Which solvable potential comes closest to a harmonic trap with a Gaussian dimple?

In the continuum in three dimensions, H = −½∇² + V(r) (ħ = 1, unit mass), with V(r) = r²/2 − e^(−8r²). With n radial nodes, bound the levels (n = 1, ℓ = 2), (n = 2, ℓ = 1), (n = 3, ℓ = 0) and (n = 2, ℓ = 3) by pointwise comparison with solvable potentials. Errors, in brackets, are relative to the kinetic energy.

Bounds are rounded outwards (lower ones down, upper ones up). Errors and the gap come from the printed numbers.

Let U be V plus the centrifugal term. If U − W ≥ c everywhere, min–max puts each level above c plus W's level, and U − W ≤ c puts it below. Each c is proved in interval arithmetic, for rounded parameters. Only some of the forms tried are listed. On each side the last is the best, leaving aside any that barely improves on a simpler one. Errors are measured from the middle of the node count's interval.

For n = 1, ℓ = 2, U = r²/2 − e^(−8r²) + 3/r², and a validated node count gives 5.49871 < E < 5.49872, with a kinetic energy near 2.75.
- The oscillator form, W = ½[s(s − 1)/r² + b²r²], has the level ½[b(4n + 2s + 1)]. With s = 3 and b = 1: W = 3/r² + 0.5r² and U − W ≥ −1, tightest at r = 0. Adding ½[1·11] ≈ 5.500 gives E ≥ 4.50 (36%).
- Pseudoharmonic, with s = 2.98 and b = 0.998: W = 2.9502/r² + 0.498002r² and U − W ≥ 0.01994, tightest at r ≈ 2.2. Adding ½[0.998·10.96] ≈ 5.46904 gives E ≥ 5.4889 (0.36%).
- Oscillator, with s = 3 and b = 1: W = 3/r² + 0.5r² and U − W ≤ 0, tightest at r = ∞. Adding ½[1·11] ≈ 5.50000 gives E ≤ 5.5000 (0.047%).
- From above, the search found no gain from moving s away from 3 in the oscillator form.
The gap is 0.40%. This is how far the two best curves lie from U:
r | 0.75 | 1.1 | 2.4 | 3 | 3.6
probability inside r | 2% | 13% | 48% | 84% | 98%
pseudoharmonic, below | 0.0586 | 0.0236 | 0.0002 | 0.0036 | 0.0098
oscillator, above | 0.0111 | 0.0001 | under 10⁻¹² | under 10⁻¹² | under 10⁻¹²

For n = 2, ℓ = 1, U = r²/2 − e^(−8r²) + 1/r², and a validated node count gives 6.4882 < E < 6.4883, with a kinetic energy near 3.26.
- Oscillator, with s = 2 and b = 1: W = 1/r² + 0.5r² and U − W ≥ −1, tightest at r = 0. Adding ½[1·13] ≈ 6.500 gives E ≥ 5.50 (30%).
- Pseudoharmonic, with s = 1.96 and b = 0.999: W = 0.9408/r² + 0.4990005r² and U − W ≥ 0.0153, tightest at r ≈ 2.8. Adding ½[0.999·12.92] ≈ 6.4535 gives E ≥ 6.468 (0.62%).
- Oscillator, with s = 2 and b = 1: W = 1/r² + 0.5r² and U − W ≤ 0, tightest at r = ∞. Adding ½[1·13] ≈ 6.5000 gives E ≤ 6.500 (0.36%).

For n = 3, ℓ = 0, U = r²/2 − e^(−8r²), and a validated node count gives 7.4557 < E < 7.4558, with a kinetic energy near 3.77.
- Oscillator, with s = 1 and b = 1: W = 0.5r² and U − W ≥ −1, tightest at r = 0. Adding ½[1·15] ≈ 7.500 gives E ≥ 6.50 (25%).
- Pseudoharmonic, with s = 0.89 and b = 0.999: W = −0.04895/r² + 0.4990005r² and U − W ≥ 0.0139, tightest at r ≈ 2.6. Adding ½[0.999·14.78] ≈ 7.3826 gives E ≥ 7.396 (1.6%).
- Oscillator, with s = 1 and b = 1: W = 0.5r² and U − W ≤ 0, tightest at r = ∞. Adding ½[1·15] ≈ 7.5000 gives E ≤ 7.500 (1.2%).

For n = 2, ℓ = 3, U = r²/2 − e^(−8r²) + 6/r², and a validated node count gives 8.499600 < E < 8.499601, with a kinetic energy near 4.25.
- Oscillator, with s = 4 and b = 1: W = 6/r² + 0.5r² and U − W ≥ −1, tightest at r = 0. Adding ½[1·17] ≈ 8.500 gives E ≥ 7.50 (24%).
- Pseudoharmonic, with s = 3.98 and b = 0.999: W = 5.9302/r² + 0.4990005r² and U − W ≥ 0.0167, tightest at r ≈ 2.9. Adding ½[0.999·16.96] ≈ 8.4715 gives E ≥ 8.488 (0.27%).
- Oscillator, with s = 4 and b = 1: W = 6/r² + 0.5r² and U − W ≤ 0, tightest at r = ∞. Adding ½[1·17] ≈ 8.500000 gives E ≤ 8.50000 (0.0094%).

By these comparisons, the step from (n = 1, ℓ = 2) up to (n = 2, ℓ = 1) is between 0.968 and 1.012, which proves their order.